Bose–Bose mixture on the ABB chain at filling 1/2 + 1/2

Each site of the infinite ABB chain (the pattern A, B, B repeats) holds any number of bosons a and b, with n = n_a + n_b. An A site (1/3 of all) has 2 AB bonds, and a B site has 1 AB bond and 1 BB bond.
H = −Σ_AB K_ij − Σ_BB K_ij + Σ u_i, with K_ij = a_i†a_j + b_i†b_j + h.c. and u = 6n_a(n_a − 1) + 6n_b(n_b − 1) + 9n_a n_b, to which B sites add −4n.
Bound e, the lowest energy per site at mean density ⟨n_a⟩ = 1/2 and ⟨n_b⟩ = 1/2.

Bounds and percentage ranges are rounded outwards (lower ends down, upper ends up). Gaps and other percentages come from the printed numbers.

Anderson's bound writes H as a sum of overlapping cluster Hamiltonians h, each at least its lowest level. Single bonds need no chemical potential here. Each h conserves N = Σ n, so small N can be diagonalized (levels at or near the minimum are rounded down, to certified floors). For the tail of large N, h is bounded by a sum of one-site floors, since ±K_ij ≤ n_i + n_j, and minimizing over the composition gives u ≥ (21/4)n² − 6n before the shift on B.
An AB bond, from A to B, has h = −K₁₂ + ½u₁ + ½u₂. On |0, ab⟩, |b, a⟩, |a, b⟩, |ab, 0⟩ it is [1/2, −1, −1, 0; −1, −2, 0, −1; −1, 0, −2, −1; 0, −1, −1, 9/2]. For N = 0…3 the lowest levels, with their (N_a, N_b), are 0, −2.414 (1, 0), −2.8658 (1, 1), −0.685 (2, 1). For whole n the floor is 2.625n² − 4n ≥ 5n − 7.5 on A and 2.625n² − 6n ≥ 5n − 11.5 on B, so h ≥ 5N − 19, which is at least 1 from N = 4 on.
A BB bond has h = −K₁₂ + ½(u₁ + u₂). On |a, b⟩, |ab, 0⟩ (symmetrized) it is [−4, −2; −2, 1/2]. For N = 0…3 the lowest levels, with their (N_a, N_b), are 0, −3 (1, 0), −4.7604 (1, 1), −3.372 (2, 1). For whole n the floor is 2.625n² − 6n ≥ 2n − 5.5 on each end, so h ≥ 2N − 11, which is at least −3 from N = 4 on.
So e ≥ 2/3 × (−2.8658) + 1/3 × (−4.7604) ≥ −3.498.

For the star of bonds around an A site, let h be 0.96u − 1.26n at the centre, plus the mean of 0.3u + 0.72n − 1.26K over its 2 AB neighbours. For N = 0…5 the lowest levels, with their (N_a, N_b), are 0, −1.777 (1, 0), −2.356 (1, 1), −2.5019 (2, 1), −1.71 (2, 2), −0.382 (3, 2). For whole n the floor is 5.04n² − 8.28n ≥ 2.1n − 5.34 on the centre and 0.7875n² − 1.77n ≥ 2.1n − 4.59 on each of 2 tips, so h ≥ 2.1N − 14.52, which is at least −1.92 from N = 6 on.
For the star of bonds around a B site, let h be 0.62u − 0.92n at the centre, plus 0.02u + 0.18n − 0.37K for its AB neighbour, plus 0.23u − 0.34n − 0.5K for its BB neighbour. For N = 0…5 the lowest levels, with their (N_a, N_b), are 0, −3.546 (1, 0), −4.9542 (1, 1), −4.952 (2, 1), −4.787 (2, 2), −4.415 (3, 2), and none is below −3.891 from there to N = 8. For whole n the floor is 3.255n² − 7.99n ≥ 0.9n − 5.635 on the centre, 0.105n² − 0.31n ≥ 0.9n − 3.48 on one tip and 1.2075n² − 3.14n ≥ 0.9n − 3.25 on one tip, so h ≥ 0.9N − 12.365, which is at least −4.265 from N = 9 on.
The stars add up to H with u replaced by u − 0.9n, so e ≥ 0.9 + 1/3 × (−2.5019) + 2/3 × (−4.9542) ≥ −3.237.

Trial states bound e from above. The best Gutzwiller product of one-site states that was found has probabilities P(0), P(1), … ≈ 0.173, 0.802, 0.025, <0.001, … with |⟨a⟩| = 0.41 and |⟨b⟩| = 0.41 on A, and 0.028, 0.871, 0.100, 0.001, <0.001, … with |⟨a⟩| = 0.41 and |⟨b⟩| = 0.41 on B. From its unrounded amplitudes, on-site energy −2.1086 and hopping −0.6622 give e ≤ −2.770. Products of clusters of 2 sites, holding 1/2 of the AB bonds and 1/2 of the BB bonds, give −2.907. A pair gas starts from n = 1 everywhere, each boson in the same superposition, with energy −2.667. Exciting a bond to the normalized first-order correction to its two sites costs Δ = 7.096 and 10.08, with matrix element τ = 1.815 and 1.4√2 on AB and BB bonds. Let ψ be the square root of a distribution that excites disjoint bonds with weight y² each, y = 0.22 and 0.18. As ψ ≥ 0 and no off-diagonal element of H is positive, other hops can be dropped, and a bond that is excited with probability w adds at most w(Δ − 2τ/y). The monomer–dimer recursion gives w ≥ 0.04291 and 0.02874. With 2/3 and 1/3 bonds per site that adds at most −0.383, so e ≤ −3.050. Matrix-product states of bond dimension 2, 4, 8 and 12 give −2.945, −3.102, −3.109 and −3.109.

In the table, a cluster's bonds first have equal weights within a class, each with its share of its ends. Then each u, n_a, n_b and bond gets its own weight. The chemical potential is optimized for every entry. Sectors up to the listed N (lower for a row's smaller clusters) are certified one by one, on symmetric states, which hold the lowest level by Perron–Frobenius. An asterisk means that the tail's floor is reached, so a higher N could do better. Gaps from the reweighted bounds to −3.109 are relative to T = 0.860, the size of the hopping energy in the matrix-product state.
clusters | sites | N ≤ | states in the largest sector | e ≥ (equal) | e ≥ (reweighted) | gap | seconds
bonds | 2, 2 | 18 | 100 | −3.498 | −3.433 | 38% | 2
stars | 3, 3 | 7 | 150 | −3.267 | −3.236 | 15% | 1
pairs of adjacent bonds of one class + BB bonds | 3, 2 | 7 | 78 | −3.314 | −3.299 | 22% | 0.4
4 consecutive sites | 4, 4 | 10 | 3136 | −3.216 | −3.164 | 6.4% | 11
5 consecutive sites | 5, 5 | 10 | 15876 | −3.186 | −3.140* | 3.6% | 23

For the 5 consecutive sites, leaving the weights of n, of u or of the bonds unoptimized gives −3.151, −3.160 or −3.161. With all weights free, also making equivalent sites agree on every P(n) up to n = 4 gives −3.138. Thus −3.138 ≤ e ≤ −3.109, and the Gutzwiller bound is too high by 39% to 43% of T.

With the hopping scaled by s, using reweighted stars:
s | e ≥ | Gutzwiller e ≤
1/4 | −2.700 | −2.666
1/2 | −2.806 | −2.666
3/4 | −2.987 (limited by the tail) | −2.667
5/4 | −3.538 | −2.978
3/2 | −3.879 | −3.246
2 | −4.643 | −3.897
As e is concave in s, the true hopping energy at s = 1 is at least (−4.643 + 3.109)/1 = −1.534 and at most (−3.109 + 2.806)/0.5 = −0.606.